Free energy of a mixed-spin Heisenberg cluster of six sites

Quantum spins a, b, d, e, f of size 3/2 and c of size 1 have H = ΣJ S·S′ = −(a·b + a·f + d·e + e·f) + b·c + c·d + c·e + c·f. With ħ and Boltzmann's constant 1, bound F = −T ln Z at T = 3.

Bounds are rounded outwards (lower ones down, upper ones up), and the gaps between them come from the printed numbers.

There are 4⁵ × 3 = 3072 states. With X = S(S + 1) = 15/4 and 2, the means mₙ of Hⁿ over them are m₁ = 0, m₂ = ΣJ²XX′/3 = (4×(15/4)² + 4×2×(15/4))/3 = 115/4 and, with two triangles, cde and cef, m₃ = (2/3)ΣΠ(JX) − ΣJ³XX′/6 = (2/3)(−2×225/8) − (−105/4)/6 = −265/8. Exact integer traces give the next ones as 38495/16, −502255/64, 80757275/256, −225868475/128.

Adding angular momenta, −a·(b + f) ≥ −9/2, c·(b + d + e + f) ≥ −7 and −e·(d + f) ≥ −9/2, so H ≥ −16. Likewise −a·(b + f) ≤ 6, c·(b + d + e + f) ≤ 6 and −e·(d + f) ≤ 6, so H ≤ 18.

Z/3072 is the mean over the spectrum of φ(x) = exp(−(1/3)x), whose derivatives alternate in sign. A Gauss, Radau or Lobatto rule replaces the spectrum by a few weighted nodes with the same first K moments. It fixes none, one or both of those two ends as nodes, and the others are the roots of an orthogonal polynomial. By Hermite's remainder it overestimates Z if it has a node at −16, and otherwise underestimates it.
K = 2: Radau gives (115/1139) φ(−16) + 0.8990 φ(115/64) ≈ 20.913 + 0.494, so F ≥ −33.282.
   Radau gives 0.9185 φ(−115/72) + (115/1411) φ(18) ≈ 1.564 + 0.0002, so F ≤ −25.432.
K = 3: Lobatto gives 0.06304 φ(−16) + 0.8984 φ(725/2074) + 0.03859 φ(18) ≈ 13.057 + 0.800 + 0.0001, so F ≥ −31.977.
   Gauss, from the roots of 92x² + 106x − 2645, gives 0.4466 φ(−5.969) + 0.5534 φ(4.817) ≈ 3.266 + 0.111, so F ≤ −27.741.
K = 4: Radau, from the roots of 38422x² − 113551x − 821050, gives 0.02618 φ(−16) + 0.59201 φ(−3.3754) + 0.3818 φ(6.331) ≈ 5.423 + 1.824 + 0.046, so F ≥ −30.051.
   Radau, from the roots of 58142x² + 244537x − 1388000, gives 0.32036 φ(−7.422) + 0.66666 φ(3.216) + 0.012978 φ(18) ≈ 3.803 + 0.228 + 3×10⁻⁵, so F ≤ −28.272.
K = 5: Lobatto, from the roots of x² − 0.18860x − 22.336, gives 0.01914 φ(−16) + 0.4766 φ(−4.633) + 0.4979 φ(4.821) + 0.006318 φ(18) ≈ 3.964 + 2.233 + 0.100 + 2×10⁻⁵, so F ≥ −29.611.
   Gauss, from the roots of x³ + 2.6754x² − 80.602x − 43.792, gives 0.139283 φ(−10.1744) + 0.6416 φ(−0.5357) + 0.2191 φ(8.035) ≈ 4.138 + 0.767 + 0.015, so F ≤ −28.870.
K = 6: Radau, from the roots of x³ − 3.706x² − 61.74x + 92.58, gives 0.011881 φ(−16) + 0.26777 φ(−7.001) + 0.58818 φ(1.425) + 0.13217 φ(9.283) ≈ 2.461 + 2.762 + 0.366 + 0.006, so F ≥ −29.256.
   Radau, from the roots of x³ + 6.69339x² − 63.7031x − 139.713, gives 0.0946592 φ(−11.2515) + 0.5756 φ(−1.918) + 0.3268 φ(6.476) + 0.002919 φ(18) ≈ 4.027 + 1.091 + 0.038 + 7×10⁻⁶, so F ≤ −29.010.

Twenty traces took 4 s. Gaps are relative to −T ln 3072 − F, which is 5.06 at the last row's midpoint, and some odd K are skipped.
K | F ≥ | F ≤ | gap
6 | −29.256 | −29.010 | 4.9%
7 | −29.193 | −29.115 | 1.5%
8 | −29.159 | −29.136 | 0.45%
9 | −29.1529 | −29.1476 | 0.10%
10 | −29.1506 | −29.1492 | 0.028%
12 | −29.150070 | −29.150018 | 0.0010%
14 | −29.1500515 | −29.1500499 | 3.2×10⁻⁵%
For the lower bound at K = 6, the bond-by-bond floor −19 gives −29.400, and the floor −15.93 from a certified diagonalization gives −29.253.

The susceptibility has χT = tr M²e^(−H/T)/Z, with M = ΣSᶻ. The same rules bound that trace, on the spectrum weighted by M², and it is divided by the opposite bound on Z. The mean of M² over all states is ΣX/3 = 83/12, that of M²H is (2/9)ΣJXX′ = −35/6, and higher powers of H give 5105/24, −82775/96, 1967225/96, −39843035/256. With K = 12:
T | F ≥ | F ≤ | χT ≥ | χT ≤
12 | −97.595 | −97.594 | 7.464 | 7.465
6 | −50.702 | −50.701 | 8.185 | 8.186
3 | −29.151 | −29.150 | 10.149 | 10.150
3/2 | −20.86 | −20.84 | 13.37 | 13.55
3/4 | −18.09 | −17.92 | 13.11 | 18.91